One electron on the bare nuclei of H₄S₂Si (SMILES S[SiH2]S)

The 7 nuclei of H₄S₂Si are fixed by this idealized Z-matrix, in bohr and degrees:
S1
Si2 S1 4.05
S3 Si2 4.05 S1 107
H4 S1 2.55 Si2 96 S3 −60
H5 Si2 2.8 S1 109 H4 60
H6 Si2 2.8 S1 110 H4 −175
H7 S3 2.55 Si2 96 S1 −60
One nonrelativistic electron in ℝ³ has H = −½Δ − Σ Zᵢ/rᵢ in atomic units. We enclose the deepest levels of this ion, H₄S₂Si⁴⁹⁺.

Bounds are rounded outwards (lower ones down, upper ones up). Percentages come from the printed numbers.

Near a nucleus Z, the other 6 attract by Φ + U₁ + U₂ + …, where the multipole Uₗ has the angular mean square (Mₗrˡ)²/(2l+1), so M₁ is the field. Its 1s level should be near e = −Z²/2 − Φ. Distances are shown rounded, but all sums use them unrounded.
S1: Φ = 14/4.05 + 16/6.51 + 1/2.55 + 1/5.62 + 1/5.66 + 1/6.47 ≈ 6.815, so e ≈ −134.815. The fields, 0.85 from Si2, 0.38 from S3, 0.15 from H4, 0.032 from H5 and 2 more, combine to M₁ = 1.26; M₂ = 0.225 and M₃ = 0.061.
Si2: Φ = 2×16/4.05 + 2×1/5.01 + 2×1/2.8 ≈ 9.015, so e ≈ −107.015. The fields, 0.98 from S1, 0.98 from S3, 0.13 from H5, 0.13 from H6 and 2 more, combine to M₁ = 1.08; M₂ = 0.217 and M₃ = 0.117.
S3: Φ = 16/6.51 + 14/4.05 + 1/6.47 + 1/5.69 + 1/5.53 + 1/2.55 ≈ 6.817, so e ≈ −134.817. The fields, 0.85 from Si2, 0.38 from S1, 0.15 from H7, 0.033 from H6 and 2 more, combine to M₁ = 1.26; M₂ = 0.225 and M₃ = 0.061.

Cutting space into disjoint balls and their exterior, with Neumann conditions, lowers every level. For a nucleus alone in a ball of radius d, the slopes of hydrogen's regular s and p solutions at Zd give floors, in units of Z²: S (d = 1) has its first two levels above −0.501×256 and −0.126×256; Si (d = 0.9) has its first two levels above −0.501×196 and −0.129×196; H (d = 0.6) has no level under −2.557. In S1's ball the others attract by at most Σ Z/(distance − 1) ≈ 14/3.05 + 16/5.51 + 1/1.55 + 1/4.62 + 1/4.66 + 1/5.47, which rounds up to 8.8. The exterior's potential is harmonic, so it is lowest on some ball's surface. For each ball, here are that attraction, the floors under its first two levels, and the floor under the potential on its surface.
ball | others | first | second | surface
S1, S3 | 8.8 | −137.1 | −41.1 | −24.8
Si2 | 11.7 | −109.9 | −37.0 | −27.3
H4 (the worst H) | 14.7 | −17.3 | – | −16.4
So at most 3 levels lie under ρ = −41.1, set by S1's second level, and the ground energy is at least −137.1, against −1250 for the united atom.

With that count, Temple's lower bound lies about σ²/(−41.1 − e) under the energy of a trial function with variance σ². A plain 1s has σ² ≈ M₁²/Z² + 9M₂²/2Z⁴ + 45M₃²/Z⁶. The factor 1 + Σ Uₗ(1/(lZ²) + r/((l+1)Z)), over l ≤ L, cancels those multipoles and gains about 9M₁²/4Z⁴ + 15M₂²/2Z⁶ + 525M₃²/8Z⁸.
S1: σ² ≈ 1.26²/256 + 0.225²/14564 + 0.061²/372827 ≈ 0.0062, and with every remainder bounded it is at most 0.0062, costing 0.0062/93.7 = 6.6×10⁻⁵. Polarizing gains 5.5×10⁻⁵ + 2.3×10⁻⁸ + 5.7×10⁻¹¹, and leaves σ² ≤ 3.9×10⁻⁶, 3.3×10⁻⁸, 2.2×10⁻⁸ for L = 1, 2, 3.
Si2: σ² ≈ 1.08²/196 + 0.217²/8537 + 0.117²/167323 ≈ 0.0060, and with every remainder bounded it is at most 0.0060, costing 0.0060/65.9 = 9.1×10⁻⁵. Polarizing gains 6.8×10⁻⁵ + 4.7×10⁻⁸ + 6.1×10⁻¹⁰, and leaves σ² ≤ 5.7×10⁻⁶, 1.2×10⁻⁷, 3.4×10⁻⁸ for L = 1, 2, 3.
S3: σ² ≈ 1.26²/256 + 0.225²/14564 + 0.061²/372827 ≈ 0.0062, and with every remainder bounded it is at most 0.0062, costing 0.0062/93.7 = 6.6×10⁻⁵. Polarizing gains 5.5×10⁻⁵ + 2.3×10⁻⁸ + 5.7×10⁻¹¹, and leaves σ² ≤ 3.9×10⁻⁶, 3.3×10⁻⁸, 2.2×10⁻⁸ for L = 1, 2, 3.

Lehmann's method treats the 3 functions together: if (H−λ)(H−ρ) is negative on the span of m of them, m levels lie between λ and ρ. Terms between sites are bounded by Cauchy–Schwarz. This and Ritz's upper bounds take 0.3 s of interval arithmetic. The table has each level's enclosure without polarization, its widths before rounding as L grows, and the best enclosure.
level | near | L=0 | widths at L=1, 2, 3 | best | width/Φ
1 | S3 | [−134.817514, −134.817447] | 4×10⁻⁸, 3×10⁻¹⁰, 2×10⁻¹⁰ | [−134.817501853, −134.817501852] | 1×10⁻⁸%
2 | S1 | [−134.815447, −134.815380] | 4×10⁻⁸, 3×10⁻¹⁰, 2×10⁻¹⁰ | [−134.815434394, −134.815434393] | 1×10⁻⁸%
3 | Si2 | [−107.015100, −107.015008] | 9×10⁻⁸, 2×10⁻⁹, 4×10⁻¹⁰ | [−107.015077066, −107.015077065] | 1×10⁻⁸%

Only the rounding of the Z-matrix makes Φ differ within {S1, S3}, which symmetry would make equivalent. To more digits Si2's e is in [−107.0150090, −107.0150089], so level 3 lies between 6.80×10⁻⁵ and 6.82×10⁻⁵ below it. The balls' −137.1 was 1.7% too low.